The magnetization curve of the spin-(½, 3/2, ½) Heisenberg trimerized chain

Each cell n ∈ ℤ has spins aₙ, bₙ and cₙ of lengths ½, 3/2 and ½ (ħ = 1), and

H = H₀ − h Sᶻ_total, with H₀ = Σₙ [aₙ·bₙ + bₙ·cₙ + 0.75 cₙ·aₙ₊₁].

Bound M, the ground state's Sᶻ per cell, for h ≥ 0.

Bounds on energies, M and h are rounded outwards (lower ones down, upper ones up). Widths come from the printed bounds.

Let e(h) be the ground-state energy per cell. At h = 1, the translates of

K = 0.31 a₁·b₁ + 0.69 a₂·b₂ + 0.69 b₁·c₁ + 0.31 b₂·c₂ + 0.75 c₁·a₂ − 0.49 aᶻ₁ − 0.51 aᶻ₂ − 0.5 bᶻ₁ − 0.5 bᶻ₂ − 0.51 cᶻ₁ − 0.49 cᶻ₂

add up to H. The lowest sectors of K begin at −2.617 for total Sᶻ = 0 (52 states), −3.043 for 1 (46), −3.037 for 2 (32) and −2.935 for 3 (17). So e(1) ≥ −3.043.

Below, L ≤ e comes in the same way from clusters of up to eight spins, with the best added operator that cancels between translates. These are separate certificates, which are not printed, and L(1) = −3.0236 improves on the bound from K. A matrix-product state with ⟨H₀⟩ ≤ ε and magnetization m (both rounded safely) gives e ≤ U = ε − hm, rounded up. Reversing all spins shows that M ≥ 0 for h > 0. A ground state at h is a trial state at h′, so (h′ − h)M ≤ U(h) − L(h′), and the best h′ on each side gives the last column. A cluster certificate proves M = 2.5 for h > 3.001.

h | ε | m | U | L | proved M
0 | −2.5758 | 0 | −2.5758 | −2.5858 | within ±0.30
0.25 | −2.5212 | 0.5 | −2.6462 | −2.6487 | 0.24 to 0.51
0.5 | −2.5212 | 0.5 | −2.7712 | −2.7733 | 0.490 to 0.505
0.75 | −2.5212 | 0.5 | −2.8962 | −2.8984 | 0.495 to 0.510
1 | −2.5212 | 0.5 | −3.0212 | −3.0236 | 0.49 to 0.73
1.25 | −2.1212 | 0.8478 | −3.1809 | −3.203 | 0.62 to 1.09
1.5 | −1.8027 | 1.0811 | −3.4243 | −3.452 | 0.88 to 1.29
1.75 | −1.5258 | 1.2519 | −3.7166 | −3.745 | 1.05 to 1.46
2 | −1.22 | 1.4148 | −4.0496 | −4.08 | 1.21 to 1.58
2.25 | −1.0461 | 1.5 | −4.4211 | −4.443 | 1.36 to 1.72
2.5 | −0.5274 | 1.7195 | −4.8261 | −4.85 | 1.53 to 1.88
2.75 | 0.0525 | 1.9399 | −5.2822 | −5.29601 | 1.72 to 2.13
3 | 1.68751 | 2.5 | −5.81249 | −5.81251 | 2.06 to 2.5
3.25 | 1.6875 | 2.5 | −6.4375 | −6.4375 | 2.5

The trial energy −2.5212 − 0.5h exceeds L(0.25) by at most 0.0025 and L(1) by at most 0.0024, so 0.5 − 0.0025/(h − 0.25) ≤ M ≤ 0.5 + 0.0024/(1 − h) in between. For 0.4375 ≤ h ≤ 0.8125, this keeps M within 0.486 to 0.513, where 1/2 is 1/5 of saturation. The trial state at h = 0.25 has, averaged over n, ⟨aᶻₙ⟩ = −0.117, ⟨bᶻₙ⟩ = 0.734, ⟨cᶻₙ⟩ = −0.117, ⟨aₙ·bₙ⟩ = −1.226, ⟨bₙ·cₙ⟩ = −1.226 and ⟨cₙ·aₙ₊₁⟩ = −0.091.

At h = 0.75, the rows 0.25 and 1 give (−2.6487 + 2.8962)/0.5 ≤ M ≤ (−2.8962 + 3.0236)/0.25. That interval depends on the cluster (a run of sites in the order a₁, b₁, c₁, a₂, …) as follows. The row a₁…c₂ beats the −3.043 of K on the same cluster, because K has only simple weights and no other added operator.

best of up to three clusters of each length, by the sum of both L | L(0.25) | L(1) | M(0.75) | width, as a part of saturation | time
a₁…a₂ | −2.709 | −3.121 | 0.37 to 0.90 | 21% | 0.06 s
a₁…b₂ | −2.658 | −3.043 | 0.47 to 0.59 | 4.8% | 0.3 s
a₁…c₂ | −2.657 | −3.034 | 0.478 to 0.552 | 3.0% | 0.5 s
a₁…a₃ | −2.6498 | −3.0243 | 0.492 to 0.513 | 0.84% | 1 s
first table (up to 8 spins) | −2.6487 | −3.0236 | 0.495 to 0.510 | 0.60% | 7 s

The rounded table can't prove an exactly flat plateau, but it limits how wide one can be. A state of magnetization M has ⟨H₀⟩ ≥ L + hM for every row of the first table. To be a ground state it must lie at or below every trial energy, which is possible only between the fields listed here for chosen values of M.

M | ⟨H₀⟩ ≥ | lowest h | highest h
1/2 | −2.5233 | (−2.5233 + 2.5758)/0.5 ≥ 0.10 | (−2.1212 + 2.5233)/(0.8478 − 0.5) ≤ 1.16
3/2 | −1.068 | (−1.068 + 1.5258)/(1.5 − 1.2519) ≥ 1.84 | (−0.5274 + 1.068)/(1.7195 − 1.5) ≤ 2.47